The best shape of cluster for the t–J model on the honeycomb bilayer at n = 1/4

Spin-½ electrons move on an infinite two-dimensional lattice with sites A, B, C and D in each cell, and the operators c are projected so that no site is doubly occupied. Each cell's bonds, with the far end's cell offset in brackets, are of two types:
  α: A–B, C–D, B–A(1,0), D–C(1,0), B–A(0,1), D–C(0,1), with t = 1, J = 0.3
  β (between the layers): A–C, B–D, with t = 1.5, J = 0.68
Each site has four bonds.

  H = Σ_bonds [−t T_ij + J(S_i·S_j − (1/4) n_i n_j)],

with T_ij = Σ_σ (c†_iσ c_jσ + h.c.), n_i = n_i↑ + n_i↓ and S_i the spin at i. There are n = 1/4 electrons per site, or 1 per cell, and e is the ground-state energy per site.

Which of these clusters of five sites gives the highest lower bound on e? Sites are named by position, so B10 is site B of cell (1,0).
  (a) A01 B01 C01 B10 A11
  (b) A01 B01 D01 B10 A11
  (c) A01 B01 D01 D10 C11
  (d) A00 B00 C00 A01 A10
  (e) A00 B00 D00 A01 C10
  (f) A00 B00 D00 A01 A10
  (g) A00 B00 C00 A01 C01
  (h) A00 B00 C00 D00 A01

Bounds are rounded outwards (lower ones down, upper ones up). Gaps come from the printed numbers.

Averaging a ground state over the lattice's symmetries keeps its energy and gives equivalent terms equal means. All sites are equivalent. So if a cluster operator h has the same total coefficient, for each type of term, as one cell of H − μ Σ n_i, then 4e − μ = ⟨h⟩, which is at least the lowest level λ of h over all sectors of particle number and Sᶻ. Each bound has its own best μ, and a cluster's means refer to a mixture of the lowest states of h with the right density. A cell has six α bonds and two β bonds, so with the sites numbered as listed, equal weights are:
cluster | bonds | shape | weight of a bond (α, β) | of a site
(a) | α 12 25 45, β 13 | path | 2, 2 | 4/5
(b) | α 12 25 45, β 23 | tree | 2, 2 | 4/5
(c) | α 12 35 45, β 23 | path | 2, 2 | 4/5
(d) | α 12 24 25, β 13 | tree | 2, 2 | 4/5
(e) | α 12 24 35, β 23 | tree | 2, 2 | 4/5
(f) | α 12 24 25, β 23 | star | 2, 2 | 4/5
(g) | α 12 24, β 13 45 | path | 3, 1 | 4/5
(h) | α 12 25 34, β 13 24 | 4-ring, one dangling site | 2, 1 | 4/5

Upper bounds come from trial states. Uncorrelated sites, filled at random, have energy about −0.0123. A Fermi sea with one fixed spin direction on each site (a net spin of 0.12 per site) gives e ≤ −0.7686. Separate strips holding 7/8 of the bonds, in matrix-product states of bond dimension 120, give e ≤ −0.7820. A gap is the distance from a lower bound to −0.7820, relative to the energy −0.0123 + 0.7820 = 0.7697 gained over the uncorrelated sites.

Each bound is at its best μ. N lists the particle numbers in one optimal mixture, with uncertified probabilities.
cluster | equal weights | optimized weights | gap | N | seconds
(a) | −1.1329 | −1.0724 | 38% | 1 (0.75), 2 (0.25) | 0.1
(b) | −1.1897 | −1.0593 | 36% | 1 (0.75), 2 (0.25) | 0.1
(c) | −1.1685 | −1.0677 | 37% | 1 (0.75), 2 (0.25) | 0.1
(d) | −1.1665 | −1.0592 | 36% | 1 (0.75), 2 (0.25) | <0.1
(e) | −1.2112 | −1.0559 | 36% | 1 (0.75), 2 (0.25) | <0.1
(f) | −1.2320 | −1.0459 | 34% | 1 (0.75), 2 (0.25) | <0.1
(g) | −1.2351 | −1.0686 | 37% | 1 (0.75), 2 (0.25) | <0.1
(h) | −1.0964 | −1.0496 | 35% | 1 (0.75), 2 (0.25) | <0.1

Cluster (f) is best after optimization, while with equal weights (h) is best. More bonds do not settle it: (h) has 5, against 4 in (f). Reweighting helps (f) most, by 0.1861.

The weights of (a), at μ = −3.35, round to
  h = −2.3 T_12 − 2.3 T_25 − 1.4 T_45 − 3 T_13 + 0.69 S_1·S_2 + 0.61 S_2·S_5 + 0.5 S_4·S_5 + 1.36 S_1·S_3 − 0.26 n_1 n_2 − 0.17 n_2 n_5 − 0.02 n_4 n_5 − 0.34 n_1 n_3 + 4.32 n_1 + 3.38 n_2 + 2.28 n_3 + 0.78 n_4 + 2.64 n_5.
With 0, 1, 2, … electrons the lowest levels are about 0.00, −0.938, −0.942, 0.60, 4.55, 10.97. The proved minimum gives e ≥ [−0.9424 − 3.35]/4 = −1.0731. A separate certificate, not shown, has less rounded coefficients, and its own minimum over all particle numbers gives −1.0724.

The weights of (h), at μ = −2.95, round to
  h = −1.05 T_12 − 3.3 T_25 − 1.65 T_34 − 0.7 T_13 − 2.3 T_24 − 0.81 S_1·S_2 + 2.11 S_2·S_5 + 0.5 S_3·S_4 + 0.22 S_1·S_3 + 1.14 S_2·S_4 + 1.73 n_1 n_2 − 2.16 n_2 n_5 − 0.02 n_3 n_4 + 0.45 n_1 n_3 − 0.79 n_2 n_4 + 0.46 n_1 + 5.01 n_2 + 1.29 n_3 + 2.66 n_4 + 2.38 n_5.
The levels are about 0.00, −1.249, −1.245, 0.40, 3.44, 8.90. The proved minimum gives e ≥ [−1.2494 − 2.95]/4 ≥ −1.0499. A separate certificate with less rounded coefficients gives −1.0496.

For (f), at μ = −2.82, h is the sum over rows of the coefficient times the average of the operators.
operators | equal share | mean at equal shares (uncertified) | optimized coefficient, rounded
n_i, total 11.28:
  n_1, n_4, n_5 | 3/5 | 0.15 | 2.69
  n_2 | 1/5 | 0.51 | 6.8
  n_3 | 1/5 | 0.28 | 1.79
The terms that leave no choice add −6(T_12 + T_24 + T_25)/3 − 3 T_23 + 1.8(S_1·S_2 + S_2·S_4 + S_2·S_5)/3 − 0.45(n_1 n_2 + n_2 n_4 + n_2 n_5)/3 + 1.36 S_2·S_3 − 0.34 n_2 n_3.
The levels are about 0.00, −1.363, −1.363, −0.06, 1.59, 9.21. The proved minimum gives e ≥ [−1.3635 − 2.82]/4 ≥ −1.0459. Equal weights let ⟨n_2⟩ exceed ⟨n_1⟩ by 0.36, and the optimum brings both to about 0.25.

The gap 0.2639 of (f) splits among the terms of H by the difference of their uncertified means:
term | coefficient per site | mean in the bound | in the best trial state | part of the gap
T_ij on α bonds | −1.5 | 0.45165 | 0.28260 | 0.2536
T_ij on β bonds | −0.75 | 0.47321 | 0.45499 | 0.0137
Four smaller terms, not listed, make up −0.0034.

Two shapes can share H, each adding its own λ. Pairing (f) with (h) gives −1.0456, and pairing it with (a), (b), (c), (d), (e) or (g) gains nothing at this precision.

Result: −1.0456 ≤ e ≤ −0.7820, a gap of 34%. The lower bound comes from pairing (f) with (h), by a separate certificate that is not shown. The best mean-field energy found, −0.7686, is too high by 0.0134 to 0.2770.

With J set to zero, the optimized bounds become (a) −1.0676, (b) −1.0517, (c) −1.0618, (d) −1.0520, (e) −1.0469, (f) −1.0331, (g) −1.0623 and (h) −1.0375, so the lead is unchanged.